Order of two Bloch levels at k = (0, 0, 1/2) in a monoclinic lattice with space group P2₁/m

A particle in the infinite continuum has H = −∇² + V, with

V = 0.4 C₁ − 0.2 C₂ + 0.3 C₃
C₁ = cos x
C₂ = cos z
C₃ = sin(x − z) sin y

The coordinates are the phases bᵢ·r of the cell's reciprocal basis, so ∇² = ∂x² + 0.5∂x∂z + 1.25∂y² + 1.5∂z², with energies in units of ħ²b₁²/2m. Reciprocal vectors G = (h, j, l) have integer entries, and |G|² = h² + 0.5hl + 1.25j² + 1.5l².

At Bloch vector k = (0, 0, 1/2), sector A is even under (x, y, z) → (x, −y + π, z), and odd under (−x, −y, −z). Sector B is even under (−x, y + π, −z) and (x, −y + π, z). Bound their lowest levels, E_A and E_B, and Δ = E_B − E_A.

Bounds are rounded outwards (lower ones down, upper ones up). Percentages and bounds on Δ come from the printed numbers.

Term by term V ≥ −(0.4×1 + 0.2×1 + 0.3×1) = −0.9, and subdividing the cell proves V ≥ v = −0.79.

Sector A has symmetrized waves of kinetic energy 0.375, 1.125, 1.625, …, of which ten are needed.

function | kinetic energy t | mean square
f₁ = sin(z/2) | 0.375 | 1/2
f₂ = sin(x − z/2) | 1.125 | 1/2
f₃ = sin(x + z/2) | 1.625 | 1/2
f₄ = sin y cos(z/2) | 1.625 | 1/4
f₅ = cos(x − z/2) sin y | 2.375 | 1/4
f₆ = sin(3z/2) | 3.375 | 1/2
f₇ = sin(x − 3z/2) | 3.625 | 1/2
f₈ = sin(2x − z/2) | 3.875 | 1/2
f₉ = cos(x − 3z/2) sin y | 4.875 | 1/4
f₁₀ = cos(2x − 3z/2) sin y | 7.125 | 1/4

C₁f₁ = −(1/2) f₂ + (1/2) f₃
C₂f₁ = −(1/2) f₁ + (1/2) f₆
C₃f₁ = −(1/2) f₅ + (1/2) f₉
Vf₁ = 0.1 f₁ − 0.2 f₂ + 0.2 f₃ − 0.15 f₅ − 0.1 f₆ + 0.15 f₉
C₁f₂ = −(1/2) f₁ + (1/2) f₈
C₂f₂ = (1/2) f₃ + (1/2) f₇
C₃f₂ = (1/2) f₄ − (1/2) f₁₀
Vf₂ = −0.2 f₁ − 0.1 f₃ + 0.15 f₄ − 0.1 f₇ + 0.2 f₈ − 0.15 f₁₀

So f₁ has energy θ = 0.375 + 0.1 = 0.475, and squared couplings (after normalization) w₂ = 0.2² = 0.04, w₃ = 0.2² = 0.04, w₅ = 0.15²/2 = 0.01125, w₆ = 0.1² = 0.01 and w₉ = 0.15²/2 = 0.01125. Orthogonal to f₁ and f₂, H ≥ t + v ≥ 1.625 − 0.79 = 0.835. So E = 0.341 is a lower bound if the Schur complement of H − E on f₁ and f₂ is nonnegative. Each other function lowers that by at most the product of its couplings over t + v − E, which leaves 1/2 × [[a, b], [b, c]], with
a = 0.134 − 0.04/0.494 − 0.01125/1.244 − 0.01/2.244 − 0.01125/3.744 ≥ 0.0365
c = 0.784 − 0.02125/0.494 − 0.01/2.494 − 0.04/2.744 − 0.01125/5.994 ≥ 0.7205
|b| = |−0.2 + 0.02/0.494| ≤ 0.1596
As a > 0 and ac ≥ b², E_A ≥ 0.341. From above, f₁ + u f₂ has energy (0.475 − 0.4 u + 1.125 u²)/(1 + u²), and u = 0.28 gives E_A ≤ 0.419.

Sector B starts at t = 0.375, 1.125, 1.625, …, of which ten are needed.

function | t | mean square
g₁ = cos(z/2) | 0.375 | 1/2
g₂ = cos(x − z/2) | 1.125 | 1/2
g₃ = cos(x + z/2) | 1.625 | 1/2
g₄ = sin y sin(z/2) | 1.625 | 1/4
g₅ = sin(x − z/2) sin y | 2.375 | 1/4
g₆ = cos(3z/2) | 3.375 | 1/2
g₇ = cos(x − 3z/2) | 3.625 | 1/2
g₈ = cos(2x − z/2) | 3.875 | 1/2
g₉ = sin(x − 3z/2) sin y | 4.875 | 1/4
g₁₀ = sin(2x − 3z/2) sin y | 7.125 | 1/4

C₁g₁ = (1/2) g₂ + (1/2) g₃
C₂g₁ = (1/2) g₁ + (1/2) g₆
C₃g₁ = (1/2) g₅ + (1/2) g₉
Vg₁ = −0.1 g₁ + 0.2 g₂ + 0.2 g₃ + 0.15 g₅ − 0.1 g₆ + 0.15 g₉
C₁g₂ = (1/2) g₁ + (1/2) g₈
C₂g₂ = (1/2) g₃ + (1/2) g₇
C₃g₂ = −(1/2) g₄ + (1/2) g₁₀
Vg₂ = 0.2 g₁ − 0.1 g₃ − 0.15 g₄ − 0.1 g₇ + 0.2 g₈ + 0.15 g₁₀

Here θ = 0.375 − 0.1 = 0.275, and w₂ = 0.2² = 0.04, w₃ = 0.2² = 0.04, w₅ = 0.15²/2 = 0.01125, w₆ = 0.1² = 0.01 and w₉ = 0.15²/2 = 0.01125. Keeping g₁ and g₂, with E = 0.145 below 1.625 − 0.79:
a = 0.13 − 0.04/0.69 − 0.01125/1.44 − 0.01/2.44 − 0.01125/3.94 ≥ 0.0572
c = 0.98 − 0.02125/0.69 − 0.01/2.69 − 0.04/2.94 − 0.01125/6.19 ≥ 0.93
|b| = |0.2 + 0.02/0.69| ≤ 0.229
As a > 0 and ac ≥ b², E_B ≥ 0.145. From above, g₁ + u g₂ has energy (0.275 + 0.4 u + 1.125 u²)/(1 + u²), and u = −0.22 gives E_B ≤ 0.231.

So far −0.274 ≤ Δ ≤ −0.11, which already puts B lower. Now let P project on a sector's n functions of least kinetic energy, listed above or not. Ritz's upper bound ignores the rest. Schur's lower bound keeps the couplings to them, but lowers V to −0.79 among them. Aronszajn's lowers W = V + 0.79 ≥ 0 to WP(PWP)⁻¹PW, and also bounds the second level, which Temple's inequality needs.

sector | n | Ritz (upper) | Schur | Aronszajn | Temple | (upper − best lower)/splitting | time
A | 1 | 0.48 | 0.16 | 0.20 | −1.52 | 142% | 6 ms
A | 4 | 0.396 | 0.376 | 0.377 | 0.342 | 9.6% | 6 ms
A | 9 | 0.3850 | 0.3818 | 0.3819 | 0.3681 | 1.6% | 6 ms
A | 20 | 0.38250 | 0.38232 | 0.38233 | 0.38106 | 0.086% | 7 ms
A | 44 | 0.38234765 | 0.38234741 | 0.38234741 | 0.38234296 | 0.00012% | 10 ms
B | 1 | 0.28 | 0.06 | 0.09 | −0.29 | 96% | 6 ms
B | 4 | 0.197 | 0.180 | 0.181 | 0.158 | 8.1% | 6 ms
B | 9 | 0.1881 | 0.1844 | 0.1845 | 0.1727 | 1.8% | 6 ms
B | 20 | 0.18510 | 0.18494 | 0.18495 | 0.18410 | 0.076% | 7 ms
B | 44 | 0.18496307 | 0.18496279 | 0.18496279 | 0.18495887 | 0.00014% | 11 ms

Hence −0.19738486 ≤ Δ ≤ −0.19738434, and B is lower. Among all the levels at this k (uncertified), E_A is band 2 and E_B is band 1.

First-order perturbation theory gives Δ = −0.2. Second order gives 0.475 − 0.04/0.75 − 0.04/1.25 − 0.01125/2 − 0.01/3 − 0.01125/4.5 ≈ 0.3782 for A, which is provably too low, by about 2.1% of |Δ|. For B it gives 0.275 − 0.04/0.75 − 0.04/1.25 − 0.01125/2 − 0.01/3 − 0.01125/4.5 ≈ 0.1782, which is provably too low, by about 3.4% of |Δ|.

Against E_B ≈ 0.184963, at n = 9 the Ritz value, 0.188085, is 0.003122 too high and the Schur bound, 0.184445, is 0.000518 too low. The omitted part of the state has mean kinetic energy 5.0 and mean potential −0.15 (uncertified), where the bound assumes −0.79. Giving every omitted function the least of their kinetic energies, 4.625, makes the Schur bound 0.184117, which multiplies its error by 1.6. Using the floor −0.9 instead makes the Schur bound 0.184341, which multiplies its error by 1.2.